The best order of 5 unequal ions in a linear harmonic trap

5 classical particles move on the x axis: 3 of kind A (charge q = 1, trap energy 1.5x²), 1 of kind B (charge q = 1, trap energy 2x²) and 1 of kind C (charge q = 2, trap energy 0.5x²). A pair at distance r adds qq′/r. Find the order in the ground state, and enclose its energy E₀.

Bounds, including the cost of other orders, are rounded outwards (lower ones down, upper ones up), and the closest rival's energy down and its slack up. Percentages come from the printed bounds.

Clusters first. Write each trap energy as kx²/2. The k total 14, so Lagrange's identity bounds the trap energy below by Σ_pairs kk′r²/28, and each pair can be minimized alone.
pair | number | energy | best r | minimum
AA | 3 | (9/28)r² + 1/r | 1.159 | 1.2946
AB | 3 | (3/7)r² + 1/r | 1.053 | 1.4249
AC | 3 | (3/28)r² + 2/r | 2.105 | 1.4249
BC | 1 | (1/7)r² + 2/r | 1.913 | 1.5683
So E₀ ≥ 14.00. The sum of a triple's three such pair energies has the minimum (certified as below) AAA 4.333 (×1), ABA 4.488 (×3), AAC 4.329 (×3), ABC 4.534 (×3). Each pair lies in 3 triples, and dividing the total by 3 gives E₀ ≥ 14.79. The 5 clusters of 4, divided by 3, give 15.57.

In a fixed order each pair energy is convex in x′ − x, so it lies above its tangent at trial positions, a constant force qq′/r². The particles then decouple. With G the net force on one from the others, minimizing kx²/2 − Gx gives E ≥ E_trial − Σ (kx − G)²/(2k) for that whole order. Take AABAC at −1.14, −0.48, 0.12, 0.76, 2.1. For each later particle, a row gives the distance, the pair energy and the force on that particle.
A₁ | 0.66, 1.51515, 2.296 | 1.26, 0.79365, 0.63 | 1.9, 0.52632, 0.277 | 3.24, 0.61728, 0.191
A₂ | 0.6, 1.66667, 2.778 | 1.24, 0.80645, 0.65 | 2.58, 0.77519, 0.3
B₃ | 0.64, 1.5625, 2.441 | 1.98, 1.0101, 0.51
A₄ | 1.34, 1.49254, 1.114
particle | G | kx | slack
A₁ | −3.394 | −3.42 | 0.000113
A₂ | −1.432 | −1.44 | 1.07×10⁻⁵
B₃ | 0.457 | 0.48 | 6.61×10⁻⁵
A₄ | 2.254 | 2.28 | 0.000113
C₅ | 2.115 | 2.1 | 0.000113
The rows' pair energies sum to 3.4524 + 3.24831 + 2.5726 + 1.49254, and the trap adds 5.39520. The minimum for AABAC is therefore in [16.16063, 16.16106].

trial for AABAC | lower | upper | gap/E₀
equal spacing 0.8 from −1.3, matched to the equilibrium | 10.1 | 17.4 | 45%
equilibrium rounded to 0.1 | 15.95 | 16.20 | 1.5%
equilibrium rounded to 0.01 | 16.16063 | 16.16106 | 0.0027%
equilibrium rounded to 0.001 | 16.160876 | 16.160959 | 0.00051%
Measured from the final upper bound, the cluster bounds leave 13%, 8.5% and 3.7%.

The closest rival, ABAAC, taken at −1.1, −0.42, 0.16, 0.79, 2.13, has the unbalanced forces 0.036, −0.121, 0.088, −0.001, −0.002, so it can't go below its energy less its slack, 16.2532 − 0.0034 = 16.2498. Certifying all 10 orders (up to reflection) at their equilibria, in interval arithmetic, took 0.01 s.
rank | order | spacings | E, at least
1 | AABAC | 0.66, 0.60, 0.64, 1.35 | 16.160949
2 | ABAAC | 0.67, 0.59, 0.63, 1.34 | 16.2529
3 | AAABC | 0.65, 0.59, 0.60, 1.38 | 16.413
4 | BAAAC | 0.60, 0.58, 0.62, 1.34 | 16.714
5 | AABCA | 0.64, 0.59, 0.80, 0.72 | 19.84
6 | ABACA | 0.66, 0.57, 0.80, 0.72 | 19.99
7 | ACAAB | 0.71, 0.79, 0.57, 0.59 | 20.50
8 | AAACB | 0.63, 0.57, 0.76, 0.67 | 20.87
9 | AACBA | 0.62, 0.70, 0.69, 0.65 | 20.97
10 | AACAB | 0.62, 0.69, 0.69, 0.57 | 21.53
The first equilibrium's energy is at most 16.160950. So 16.160949 ≤ E₀ ≤ 16.160950, and the ground state is AABAC. Any inequivalent order costs at least 0.091 more, about 0.56% of E₀.